Bottom of the lowest band, from local energies, in a tetragonal lattice with space group P4₃2₁2

A particle in the infinite continuum has H = −∇² + V, where

V = −0.5 C₁ + 0.6 C₂
C₁ = sin x cos z − sin x sin z + sin y cos z + sin y sin z
C₂ = sin(x + y) cos z + sin(x − y) sin z

The coordinates are the phases bᵢ·r of the cell's reciprocal basis, so ∇² = ∂x² + ∂y² + 0.75∂z², with energies in units of ħ²b₁²/2m. Reciprocal vectors G = (h, j, l) have integer entries, and |G|² = h² + j² + 0.75l². Bound the least energy E₀, which is measured from V's mean.

Bounds are rounded outwards (lower ones down, upper ones up). Percentages come from the printed numbers.

Term by term V ≥ −(0.5×4 + 0.6×2) = −3.2, and subdividing the cell proves V ≥ v = −1.39. To improve on E₀ ≥ −1.39, write H = (∇ + ∇S)†·(∇ + ∇S) + ε, with S real and periodic. Here ε = V + ∇²S − |∇S|² is the local energy of exp(−S). The first term is nonnegative and annihilates exp(−S), so min ε ≤ E₀ ≤ max ε (Barta).

Build S from C₁ and C₂. Each symmetrized wave C below has −∇²C = tC, so its coefficient in ∇Cᵢ·∇Cⱼ is that in CᵢCⱼ times (tᵢ + tⱼ − t)/2.

wave | t | size at most
C₁ | 1.75 | 4
C₂ | 2.75 | 2
C₃ = cos 2x + cos 2y | 4 | 2
C₄ = cos x cos 2z + cos y cos 2z | 4 | 2
C₅ = sin 2x sin y + sin x sin 2y | 5 | 2
C₆ = sin x sin y cos 2z | 5 | 1
C₇ = cos 2x sin 2z − cos 2y sin 2z | 7 | 2
C₈ = cos 2x cos 2y | 8 | 1
C₉ = cos 2x cos y cos 2z + cos x cos 2y cos 2z | 8 | 2
C₁₀ = sin 2x sin y sin 2z − sin x sin 2y sin 2z | 8 | 2
C₁₁ = sin 2x sin 2y cos 2z | 11 | 1

C₁² = 1 − (1/2) C₃ + 2 C₆ + (1/2) C₇, so |∇C₁|² = 7/4 + (1/8) C₃ − (3/2) C₆ − (7/8) C₇
C₁C₂ = (1/2) C₄ + (1/2) C₅ − (1/2) C₉ − (1/2) C₁₀, so ∇C₁·∇C₂ = (1/8) C₄ − (1/8) C₅ + (7/8) C₉ + (7/8) C₁₀
C₂² = 1/2 − (1/2) C₇ − (1/2) C₈ + (1/2) C₁₁, so |∇C₂|² = 11/8 + (3/8) C₇ + (5/8) C₈ − (11/8) C₁₁

For S = s₁C₁ + s₂C₂, ε has mean −1.75 s₁² − 1.375 s₂², and its terms include C₁ times −0.5 − 1.75 s₁ and C₂ times 0.6 − 2.75 s₂.

The coefficients −2/7 and 12/55 would make ∇²S cancel V. Tuned for a term-by-term estimate, S = −0.28 C₁ + 0.22 C₂ gives
ε = −0.20375 − 0.01 C₁ − 0.005 C₂ − 0.0098 C₃ + 0.0154 C₄ − 0.0154 C₅ + 0.1176 C₆ + 0.05045 C₇ − 0.03025 C₈ + 0.1078 C₉ + 0.1078 C₁₀ + 0.06655 C₁₁.
The waves add up to at most 0.8777 in size, so E₀ ≥ −1.082.

Tuned for the true minimum, S = −0.21 C₁ + 0.19 C₂ gives
ε = −0.1268125 − 0.1325 C₁ + 0.0775 C₂ − 0.0055125 C₃ + 0.009975 C₄ − 0.009975 C₅ + 0.06615 C₆ + 0.02505 C₇ − 0.0225625 C₈ + 0.069825 C₉ + 0.069825 C₁₀ + 0.0496375 C₁₁.
At (π/2, π/2, 0), ε ≈ −0.337, and subdivision proves −0.380 ≤ ε ≤ 0.30 everywhere.

Since min ε is concave in S, it can be maximized numerically, and then proved by subdivision. The listed waves join S in order of their terms' sizes in the last ε above. The shortfall is measured from the upper end of −0.19712 ≤ E₀ ≤ −0.19711, which Ritz's method and a Schur complement give in 570 fully symmetric functions (the ground state is positive, so it has that symmetry).

waves in S | rounded coefficients of C₁, C₂ | E₀ ≥ | relative shortfall | time
C₁ and C₂ | −0.21, 0.19 | −0.379 | 92% | 84 ms
+ C₉, C₁₀ | −0.23, 0.20 | −0.298 | 51% | 0.3 s
+ C₆, C₇, C₁₁ | −0.26, 0.21 | −0.245 | 24% | 1.7 s
+ C₃, C₄, C₅, C₈ | −0.27, 0.21 | −0.224 | 14% | 4.8 s
+ 11 more from the previous row's ε | −0.27, 0.21 | −0.2062 | 4.6% | 0.9 s

Add one wave to C₁ and C₂ and optimize again, for six of the nine others. C₈ with a rounded coefficient of −0.0062 gives E₀ ≥ −0.344 (removing 19% of the shortfall), C₉ with 0.0046 gives −0.327 (29%) and C₁₀ with 0.0063 gives −0.374 (2.7%). C₆, C₇ and C₁₁ each remove little or nothing.

Second-order perturbation theory gives −0.5²×1/1.75 − 0.6²×(1/2)/2.75 ≈ −0.2083, which is provably too low, by about 5.7% of |E₀|.